Error bounds on the dipole moment μ_y of [CH₂CHCHOH]⁺

C₃H₅O⁺ is the planar all-trans zigzag CH₂–CH–CH–OH, numbered 1 to 4 in that order. Its chain bonds lie in the yz plane at ±30° to +y, with the even atoms towards +z, and all its angles are 120°, with the zigzag continued by the H on O4. It has C1–C2 = 1.36, C2–C3 = 1.41, C3–O4 = 1.27, C–H = 1.09 and O–H = 0.97 Å. Ĥ is the Coulomb Hamiltonian of 4 π electrons (26 more are frozen) in 4 orbitals: π₁² π₂² of Hartree–Fock (RHF) in cc-pVDZ, and the 2 virtual π combinations closest to the STO-3G space. Its rounded integrals define a finite-basis problem, not the continuum one. Energies are in mEh, with totals counted from E(RHF) = −191.107 Eh. The Fock levels are π₁ −845 (74% on O4), π₂ −615 (52% on C2), π₃ −107 (48% on C3) and π₄ 122 (44% on C2). Percentages are uncertified weights of orbitals on atoms and, below, of vectors in excitations i → a of the RHF determinant (only the largest are listed).

ψ is the lowest of 20 ¹A′ states (in Cs), and A is the dipole moment μ_y, Σqy over all charges q, about the centre of nuclear charge (in D). Operators are projected on these states. Atomic orbitals are the valence STO-3G functions, projected on the active orbitals and Löwdin-orthogonalized. Enclose ⟨A⟩ in ψ from the means E, a and standard deviations σ, Δ of Ĥ, A in trial states φ: the normalized Møller–Plesset wavefunctions through a given order. A sharp floor under the second level may be used. Bounds are rounded outwards. Widths are taken from the printed bounds; other table entries, intermediate steps and diagnostics use unrounded values.

As an exception, ratios quoted in the text come from the printed numbers. Bounds on sin θ and the margin after ± are rounded up, and the worst-case cos θ down.

The one-electron matrix of A has the rounded eigenvalues −8.04, −2.79, 3.13, 8.69, and the frozen electrons add 6.91. Filling the unrounded ones from either end with 2 pairs gives A₋ = −14.8 ≤ A ≤ A₊ = 30.6. Shell by shell, RHF gives 6.908 (frozen electrons) − 2×6.660 (π₁) + 2×3.383 (π₂) ≈ 0.35. The determinant's Δ² = 2×4.01² (π₂ → π₃) + 2×1.04² (π₁ → π₃) + 2×0.533² (π₁ → π₄) + … ≈ 5.94², and its σ² = 163² is 32% π₂² → π₄², 24% π₂² → π₃² and 20% π₁² → π₃². The second ¹A′ level (88% π₂ → π₃), rounded down, is β = 250. A verified Cholesky factorization of Ĥ − β plus a rank-one term proves that only ψ lies below it (this step needs the whole matrix, and is not timed below).

Write ψ = φ cos θ + χ sin θ, with χ ⊥ φ. Any admixture of levels above β adds to the spread of φ's energy, so (Temple, Eckart) tan θ ≤ σ/(β − E), which for order 1 is 55.84/(250 + 25.1): at worst, sin θ = 0.199 and cos θ = 0.9799. If B ⪰ 0 has mean b in φ, Cauchy–Schwarz gives ⟨B⟩ ≥ ⟨ψ|B|φ⟩²/b ≥ (b cos θ − Δ sin θ)²/b for a positive bracket (Weinhold). Here a = 0.41 and Δ = 5.555. For B = A + 14.8 the bracket is 15.21×0.9799 − 5.555×0.199 = 13.80, so ⟨A⟩ ≥ −14.8 + 13.80²/15.21 ≈ −2.3. For B = 30.6 − A the bracket is 30.19×0.9799 − 5.555×0.199 = 28.48, so ⟨A⟩ ≤ 30.6 − 28.48²/30.19 ≈ 3.8. Without Δ, the bound a ± (A₊ − A₋) sin θ = 0.41 ± 9.04 is 3.0 times as wide.

The same steps for each trial state, with the milliseconds taken to find it, give:
φ | dimension | ms | E | σ | a | Δ | sin θ ≤ | lower | upper
RHF | 1 | <0.1 | 0.0 | 163 | 0.35 | 5.94 | 0.546 | −8.9 | 14.5
order 1 | 15 | <0.1 | −25.1 | 55.8 | 0.41 | 5.56 | 0.199 | −2.3 | 3.8
order 2 | 20 | <0.1 | −28.7 | 26.4 | 0.67 | 5.53 | 0.0943 | −0.5 | 2.0
order 3 | 20 | 0.1 | −29.6 | 13.9 | 0.87 | 5.51 | 0.0496 | 0.2 | 1.5
order 4 | 20 | 0.1 | −29.9 | 7.57 | 1.00 | 5.50 | 0.0271 | 0.69 | 1.32
order 6 | 20 | 0.2 | −29.9 | 2.23 | 1.11 | 5.48 | 0.00796 | 1.02 | 1.21
order 8 | 20 | 0.2 | −30.0 | 0.613 | 1.145 | 5.48 | 0.00220 | 1.121 | 1.170

The RHF value, 0.3544, is first excluded by order 4, and order 8 proves that correlation in this space raises ⟨A⟩ by 0.766 to 0.816 D. ⟨A⟩ is positive, as order 3 is the first to prove. The width at order 8 is 6.1% of 0.801, the distance from RHF's 0.354 to the uncertified true 1.155.

Diagonalization (uncertified) gives E₀ = −29.96 and ⟨A⟩ = 1.1554, and locates the slack. For some of the trial states, the table compares the bound on sin θ that an exact E₀ would allow with the true value, and then shows what the error χ is made of and how much it changes ⟨A⟩:
φ | E − E₀ | Eckart's √((E − E₀)/(β − E₀)) | true sin θ | χ | cosine of χ and (A − a)φ | linear term, sin 2θ ⟨χ, Aφ⟩ | ⟨A⟩ − a
order 1 | 4.8 | 0.14 | 0.098 | 53% doubles | 0.67 | 0.73 | 0.75
order 2 | 1.2 | 0.067 | 0.054 | 54% singles | 0.81 | 0.48 | 0.48
order 3 | 0.35 | 0.036 | 0.030 | 58% singles | 0.86 | 0.28 | 0.28
order 4 | 0.10 | 0.020 | 0.016 | 58% singles | 0.88 | 0.15 | 0.15
order 6 | 0.0082 | 0.0054 | 0.0044 | 56% singles | 0.87 | 0.042 | 0.042

At order 2, the bound on sin θ is 1.7 times the truth: it allows for an error only 280 above E₀, while the root-mean-square excitation is 492.

With order 8's sin θ ≤ 0.00220, other observables are bounded too:
observable | range | RHF | a | Δ | lower | upper
C1–C2 π bond order, ½(u†v + v†u) summed over spin, for their atomic p_x orbitals u and v | [−1, 1] | 0.8301 | 0.8062 | 0.366 | 0.8045 | 0.8079
π population of C2, the number of electrons in its atomic orbital | [0, 2] | 1.1036 | 1.0516 | 0.627 | 1.0488 | 1.0544

Varying C2–C3, with new orbitals, order 8 gives:
C2–C3 | β − E | σ | sin θ ≤ | range | a | Δ | lower | upper
1.20 Å | 288 | 0.508 | 0.00177 | [−13.2, 28.9] | −0.416 | 5.52 | −0.436 | −0.396
1.41 Å | 280 | 0.613 | 0.00220 | [−14.8, 30.6] | 1.145 | 5.48 | 1.121 | 1.170
1.60 Å | 280 | 0.633 | 0.00226 | [−16.5, 32.1] | 2.246 | 5.18 | 2.222 | 2.270
1.70 Å | 287 | 0.625 | 0.00218 | [−17.4, 32.8] | 2.613 | 4.96 | 2.591 | 2.635

So ⟨A⟩ rises at each step from 1.20 Å to 1.70 Å, and it has opposite signs at 1.20 Å and 1.41 Å.